Lehmann's bounds on three ¹Σ⁺ levels of CHeH⁷⁺ (line, R = 0.5 bohr)

Two electrons move in the continuum around fixed nuclei: He, C and H lie on a line in that order, with spacing R, where R = 0.5. In atomic units Ĥ = h₁ + h₂ + 1/r₁₂, with h = −∇²/2 − 2/r_He − 6/r_C − 1/r_H. Energies omit the nuclear repulsion, 6/0.5 + 12/0.5 + 2/1 = 38. The point group is C∞v, of whose rotations about the z axis only multiples of 45° are used to sort the states. In the sector ¹Σ⁺ (totally symmetric), the levels are E₀ ≤ E₁ ≤ …, with each multiplet counted once. Enclose the lowest few together.

Energy bounds are rounded outwards (lower ones and ρ down, upper ones up), and certified gaps are rounded up. Heights above E₀ and their percentages come from the printed bounds.

The states of h below −2.1 are counted by the eigenvalues above 1 of its Birman–Schwinger kernel. Expanding that in 1950 Sturmians, with a bound on the rest, shows that eigenvalue number 31 is at most 0.901, so there are only 30: 10×σ + 6×π + 3×δ + φ. Gaussian orbitals |i⟩ approximate those, and 5×σ + 3×π + δ more allow for correlation. Bounds on their residuals prove h ≥ Σ eᵢ|i⟩⟨i| − 2.1(1 − P), where P projects on all 43. These are the main ones used below, with their radius about the centre of charge, their mean inverse distance from each kind of centre (which shows where they sit) and their e:

orbital | √⟨r²⟩ | ⟨1/r_He⟩ | ⟨1/r_C⟩ | ⟨1/r_H⟩ | e
1σ | 0.289 | 2.07 | 6.01 | 1.96 | −24.016
2σ | 0.640 | 2.85 | 2.04 | 1.57 | −10.610
3σ | 0.880 | 1.15 | 1.92 | 1.81 | −8.171
4σ | 1.2 | 1.24 | 1.09 | 1.26 | −4.936
5σ | 1.5 | 1.08 | 0.94 | 0.76 | −4.498
6σ | 1.8 | 0.63 | 0.89 | 0.83 | −3.869
7σ | 2.4 | 0.64 | 0.59 | 0.64 | −2.692

Without repulsion a configuration has its bare energy, the sum of its e. A state with an electron outside P is only known to lie above −24.016 − 2.1 = −26.116, a ceiling on every bound from these orbitals. Bazley's projection restores part of the repulsion: by Cauchy–Schwarz, 1/r₁₂ is at least the operator that is (Q r₁₂ Q)⁻¹ on a set Q of configurations and 0 elsewhere, so that replacement lowers every level.

Alone in Q, a configuration is lifted by 1/⟨r₁₂⟩, which is less than its true ⟨1/r₁₂⟩, while the others stay at their bare energies. The lowest few are:

sector | configuration | bare | ⟨r₁₂⟩ | bare + 1/⟨r₁₂⟩ | ⟨1/r₁₂⟩
¹Σ⁺ | (1σ)² | −24.016 − 24.016 = −48.032 | 0.3616 | −45.27 | 3.77
¹Σ⁺ | 1σ 2σ | −24.016 − 10.610 = −34.626 | 0.6204 | −33.01 | 2.13
¹Σ⁺ | 1σ 3σ | −24.016 − 8.171 = −32.187 | 0.8327 | −30.99 | 1.76
¹Σ⁺ | 1σ 4σ | −24.016 − 4.936 = −28.952 | 1.108 | −28.05 | 1.10
¹Σ⁺ | 1σ 5σ | −24.016 − 4.498 = −28.514 | 1.453 | −27.83 | 0.946
¹Σ⁺ | 1σ 6σ | −24.016 − 3.869 = −27.885 | 1.728 | −27.31 | 0.830
¹Σ⁺ | 1σ 7σ | −24.016 − 2.692 = −26.708 | 2.236 | −26.26 | 0.589

That projection supplies a ρ ≤ Eₙ. Take the lowest n Ritz functions ψ of K correlated Gaussians, with upper bounds λ and residuals r = (Ĥ − λ)ψ. If their matrix of (Ĥ − x)(Ĥ − ρ) has k negative eigenvalues, then at least k levels lie between x and ρ, so Eₙ₋ₖ > x. That is Lehmann's bound. Even with half its kinetic energy, h is certified to stay above −43. So with T the electrons' kinetic energy and any s > 0, Ĥ + c ≥ (T + s)/2 for c = 86 + s/2. Dividing the product by Ĥ + c gives a weighted bound, in which (ρ + c)μ takes the place of ‖r‖² when x is near λ, for a certified μ ≥ 2⟨r|(T + s)⁻¹|r⟩. For comparison, "one by one" estimates the gap from applying that to single functions from the top down, each taking as its ρ the better of the result for the level above and Bazley's bound on it.

¹Σ⁺ has 15·16/2 (σ⊗σ) + 9·10/2 (π⊗π) + 4·5/2 (δ⊗δ) + 1·2/2 (φ⊗φ) = 176 configurations. With Q made from the lowest orbitals:

orbitals | size of Q | E₀ ≥ | E₁ ≥ | E₂ ≥ | E₃ ≥
1 | 1 | −45.267 | −34.626 | −32.187 | −28.952
2 | 3 | −45.235 | −32.992 | −32.187 | −28.952
4 | 4 | −45.221 | −32.991 | −32.187 | −28.952
5 | 7 | −45.123 | −32.991 | −30.900 | −28.952
8 | 13 | −45.122 | −32.978 | −30.895 | −28.514
13 | 22 | −45.109 | −32.921 | −30.894 | −28.039
18 | 47 | −45.086 | −32.917 | −30.838 | −28.004
30 | 83 | −45.071 | −32.898 | −30.820 | −28.004
36 | 121 | −44.985 | −32.797 | −30.759 | −27.972
43 | 176 | −44.670 | −32.687 | −30.606 | −27.939

Take n = 3, ρ = −27.939, s = 20 and c = 96. In brackets is each Ritz value's gap to its weighted lower bound, with both rounded outwards:

K | λ₀ | λ₁ | λ₂ | seconds
12 | −44.198 (2.155) | −32.262 (9.615) | −30.217 (9.937) | 0.7
24 | −44.379 (0.313) | −32.503 (2.734) | −30.473 (2.971) | 1.7
48 | −44.406 (0.064) | −32.581 (0.412) | −30.521 (0.575) | 3.9
96 | −44.4112 (0.0075) | −32.591 (0.047) | −30.529 (0.066) | 9.8
192 | −44.41184 (0.00070) | −32.5928 (0.0046) | −30.5308 (0.0069) | 31
384 | −44.411898 (0.000072) | −32.59297 (0.00060) | −30.53098 (0.00080) | 120

At K = 384, the certified gaps compare with the estimates from the matrix's diagonal alone:

level | ‖r‖²/(ρ − λ) | unweighted gap | μ(ρ + c)/(ρ − λ) | weighted gap | one by one
E₀ | 6.88/16.472898 ≈ 0.42 | 0.43 | 1.73×10⁻⁵·68.061/16.472898 ≈ 7.1×10⁻⁵ | 0.000072 | 9.3×10⁻⁵
E₁ | 6.92/4.65397 ≈ 1.5 | 1.5 | 4.02×10⁻⁵·68.061/4.65397 ≈ 0.00059 | 0.00060 | 0.0013
E₂ | 6.72/2.59198 ≈ 2.6 | 2.6 | 3.01×10⁻⁵·68.061/2.59198 ≈ 0.00079 | 0.00080 | 0.00079

level | leading configurations (uncertified) | best enclosure | height above E₀
E₀ | (1σ)² 99% | [−44.411970, −44.411898] | —
E₁ | 1σ 2σ 98% | [−32.59357, −32.59297] | [11.818328, 11.819000] (±0.0028%)
E₂ | 1σ 3σ 97% | [−30.53178, −30.53098] | [13.880118, 13.880990] (±0.0031%)